Ising model on the bcc lattice, with J₁, J₂, J₄, J₅, J₆ and J₇

The infinite bcc lattice consists of the integer points (x, y, z) with all three coordinates even or all odd, with metric R² = x² + y² + z². Each site has a spin σ = ±1, and H = Σ J σᵢσⱼ, counting each pair once, with couplings labelled by symmetry class.

class | R² | example | pairs per site
1 | 3 | (0,0,0) to (1,1,1) | 4
2 | 4 | (0,0,0) to (2,0,0) | 3
4 | 11 | (0,0,0) to (3,1,1) | 12
5 | 12 | (0,0,0) to (2,2,2) | 4
6 | 16 | (0,0,0) to (4,0,0) | 3
7 | 19 | (0,0,0) to (3,3,1) | 12

Bound the ground-state energy per site, E₀, for (J₁, J₂, J₄, J₅, J₆, J₇) = (−3, −1, 1, 1, 1, 1) and (−20, 12, 2, −1, −2, 2).

With spatial averages C = ⟨σᵢσⱼ⟩, the energy per site is E = 4J₁C₁ + 3J₂C₂ + 12J₄C₄ + 4J₅C₅ + 3J₆C₆ + 12J₇C₇. An inequality that holds in every state of a small cluster can be averaged over all the cluster's symmetry images. That makes it a linear constraint on these moments in any configuration, periodic or not. Below, a, b, c, … are the values on a cluster's sites, in order, and brackets give the classes of their pairs. Each step adds a constraint that the last optimum violates, and minimizes E again. The steps were picked from a wider search, with the final certificate known.

For (−3, −1, 1, 1, 1, 1), E = −12C₁ − 3C₂ + 12C₄ + 4C₅ + 3C₆ + 12C₇. Term by term, E ≥ −46 at the moments (C₁, C₂, C₄, C₅, C₆, C₇) = (1, 1, −1, −1, −1, −1).
On the straight row a (0,0,0), b (1,1,1), c (2,2,2) [ab, bc in class 1; ac in 5], ⟨(a−b+c)²⟩ = 3 − 4C₁ + 2C₅ ≥ 1, as the sum is odd, so L₁ = 1 − 2C₁ + C₅ ≥ 0. It was −2 at the last optimum; now linear programming gives E ≥ −38 at (1, 1, −1, 1, −1, −1).
On the triangle a (−2,0,0), b (0,0,0), c (1,1,1) [bc in 1; ab in 2; ac in 4], (a−b+c)² ≥ 1 gives L₂ = 1 − C₁ − C₂ + C₄ ≥ 0. It was −2; now E ≥ −32 at (1, −1, −1, 1, −1, −1).
On (0,0,0), (4,0,0), (1,3,1) [ac in 4; ab in 6; bc in 7], (a+b+c)² ≥ 1 gives L₃ = 1 + C₄ + C₆ + C₇ ≥ 0. It was −2; now E ≥ −26 at (1, −1, −1, 1, 1, −1).
On (0,0,0), (0,2,0), (3,1,1) [ab in 2; ac, bc in 4], (a+b+c)² ≥ 1 gives L₄ = 1 + C₂ + 2C₄ ≥ 0. It was −2; now E ≥ −23 at (0, 1/3, −2/3, −1, 2/3, −1).
On (0,0,0), (3,3,1), (1,1,3) [ac in 4; bc in 5; ab in 7], (a+b+c)² ≥ 1 gives L₅ = 1 + C₄ + C₅ + C₇ ≥ 0. It was −5/3; now E ≥ −156/7 at (5/7, −1/7, −3/7, 3/7, 3/7, −1).
On (1,1,−1), (0,0,0), (3,3,1) [ab in 1; ac in 5; bc in 7], (b+c−a)² ≥ 1 gives L₆ = 1 − C₁ − C₅ + C₇ ≥ 0. It was −8/7; now E ≥ −18 at (1/2, 0, −1/2, 0, 0, −1/2).
On a (1,1,−1), b (−2,0,0), c (0,0,0), d (1,−1,1), e (0,2,2) [ac, cd in 1; bc in 2; ad, ce in a further class 3, with R² = 8; ab, ae, bd, de in 4; be in 5], ⟨(a+b−c+d+e)²⟩ = 5 − 4C₁ − 2C₂ + 8C₄ + 2C₅ ≥ 1, so L₇ = 2 − 2C₁ − C₂ + 4C₄ + C₅ ≥ 0. It was −1; now E ≥ −124/7 at (3/7, 3/7, −1/7, −1/7, −1/7, −5/7).
On a (0,0,0), b (2,0,0), c (0,2,0), d (1,1,1), e (3,3,1), f (0,0,2), g (3,1,3), k (1,3,3) [ad, bd, cd, df in 1; ab, ac, af in 2; bc, bf, cf, de, dg, dk, eg, ek, gk in 3; be, bg, ce, ck, fg, fk in 4; ae, ag, ak, bk, cg, ef in 7], ⟨(a+b+c−2d+e+f+g+k)²⟩ = 11 − 16C₁ + 6C₂ + 12C₄ + 12C₇ ≥ 1, so L₈ = 5 − 8C₁ + 3C₂ + 6C₄ + 6C₇ ≥ 0. It was −16/7; now E ≥ −332/19 at (7/19, 15/19, 3/19, −5/19, −5/19, −17/19).
On a (0,0,0), b (4,0,0), c (1,1,1), d (3,1,1), e (1,3,1), f (3,1,3), g (0,0,4), add these lines, whose means follow the arrows:
  −(ac + bd) → −2C₁
  −(cd + ce + df) → −3C₂
  2ae + bf − cg → 2C₄
  ef → C₅
  ab + ag → 2C₆
  af + be + dg + eg → 4C₇
Over 2⁷ states the least sum is −4, so L₉ = 4 − 2C₁ − 3C₂ + 2C₄ + C₅ + 2C₆ + 4C₇ ≥ 0. It was −60/19; now E ≥ −40/3 at (1/3, 5/9, −1/9, −1/3, 5/9, −5/9).
The certificate is E + 40/3 = (13/24)L₁ + (1/6)L₂ + (5/4)L₅ + (17/24)L₇ + (19/24)L₈ + (3/2)L₉, in which no term is negative. From above, a search of periodic cells suggests σ = −1 only where z ≡ 0, 1, 2 mod 6 (6-site cell). Per cell 8 of 24, 4 of 18, 40 of 72, 16 of 24, 4 of 18 and 56 of 72 pairs are antiparallel, which matches the optimum, so E₀ = −40/3.
Relative to the ordering energy (a uniformly random configuration’s energy minus this one’s), 40/3, the gap went 245%, 185%, 140%, 95%, 73%, 67%, 35%, 33%, 31%, 0, and dropping one constraint reopens it to 6.5% (L₁), 0.21% (L₂), 9.4% (L₅), 5.8% (L₇), 25% (L₈) or 31% (L₉). As C₅ = −1/3 + (5/12)L₁ − (1/3)L₂ + (1/2)L₅ + (1/12)L₇ − (1/12)L₈, any configuration within ε of E₀ has −1/3 − 2ε ≤ C₅ ≤ −1/3 + (10/13)ε.

For (−20, 12, 2, −1, −2, 2), E = −80C₁ + 36C₂ + 24C₄ − 4C₅ − 6C₆ + 24C₇. With L₁ to L₉, E ≥ −102 at (1, −1, 0, 1, 1, 1).
On (0,0,0), (2,0,0), (1,1,1) [ac, bc in 1; ab in 2], (a+b−c)² ≥ 1 gives L₁₀ = 1 − 2C₁ + C₂ ≥ 0. It was −2; now E ≥ −1226/23 at (11/23, −1/23, −11/23, 19/23, 1, 7/23).
On (0,0,0), (4,0,0), (1,1,1) [ac in 1; bc in 4; ab in 6], (b+c−a)² ≥ 1 gives L₁₁ = 1 − C₁ + C₄ − C₆ ≥ 0. It was −22/23; now E ≥ −158/3 at (0, −1, 0, 2/3, 1, −1/3).
On (0,0,0), (3,3,1), (0,0,2) [ac in 2; ab, bc in 7], (a+b+c)² ≥ 1 gives L₁₂ = 1 + C₂ + 2C₇ ≥ 0. It was −2/3; now E ≥ −358/7 at (1/7, −5/7, −1/7, 5/7, 5/7, −1/7).
On a (−1,1,−1), b (1,1,−1), c (0,0,0), d (2,0,0), e (0,2,0), f (2,2,0), g (−1,1,1), k (1,1,1), add:
  −3(ac + ae + bd + bf + cg + dk + eg + fk) − 4(bc + be + ck + ek) → −40C₁
  6(bk + ce) + 2(ag + df) → 16C₂
  2(ad + af + dg + fg) → 8C₄
Over 2⁸ states the least sum is −16, so L₁₃ = 2 − 5C₁ + 2C₂ + C₄ ≥ 0. It was −2/7; now E ≥ −1282/27 at (1/9, −17/27, −5/27, 19/27, 19/27, −5/27).
On a (0,0,0), b (2,0,0), c (0,2,0), d (2,2,0), e (−1,1,1), f (1,1,1), g (3,1,1), k (0,0,2), l (2,0,2), add:
  −(af + bf) − 2(cf + df + fk + fl) − 4(ce + dg + ek + gl) − 5(ae + bg) → −36C₁
  2(ac + ak + bd + bl) + ef + fg − 2ab → 8C₂
  4(ag + be) + 3(cg + de + el + gk) → 20C₄
  −10eg → −10C₆
  2(ck + dl) − (ad + al + bc + bk) → 0, in class 3
Over 2⁹ states the least sum is −18, so L₁₄ = 9 − 18C₁ + 4C₂ + 10C₄ − 5C₆ ≥ 0. It was −8/9; now E ≥ −6266/135 at (1/9, −17/27, −5/27, 19/27, 71/135, −5/27).
On a cluster of 15 sites, optimized weights (not listed), checked on all 2¹⁵ states, give L₁₅ = 28 − 58C₁ + 33C₂ + 12C₄ − 5C₅ + 30C₇ ≥ 0. It was −284/27; now E ≥ −38 at (3/5, 1/5, 3/5, 1/5, 1, −1/5).
The certificate is E + 38 = (12/5)L₁₃ + (6/5)L₁₄ + (4/5)L₁₅. Take σ = −1 only where x + y + z ≡ 0, 1 mod 4 (4-site cell, B32 order). Per cell 8 of 16, 12 of 12, 24 of 48, 16 of 16, 0 of 12 and 24 of 48 pairs are antiparallel, and the moments are (0, −1, 0, −1, 1, 0), so E₀ = −38.
Relative to the ordering energy, 38, the gap went 168%, 40%, 39%, 35%, 25%, 22%, 0, and dropping one constraint reopens it to 6.0% (L₁₃), 6.6% (L₁₄) or 22% (L₁₅). The simpler choice of σ = −1 only where x − z ≡ 0 mod 4 (2-site cell) has moments (0, −1/3, 0, 1, 1, 0), so the certificate's nonzero terms are L₁₃ = 4/3, L₁₄ = 8/3 and L₁₅ = 12, and it lies (12/5)·(4/3) + (6/5)·(8/3) + (4/5)·12 = 16 above the lower bound.

The searches whose results were kept took 3 s.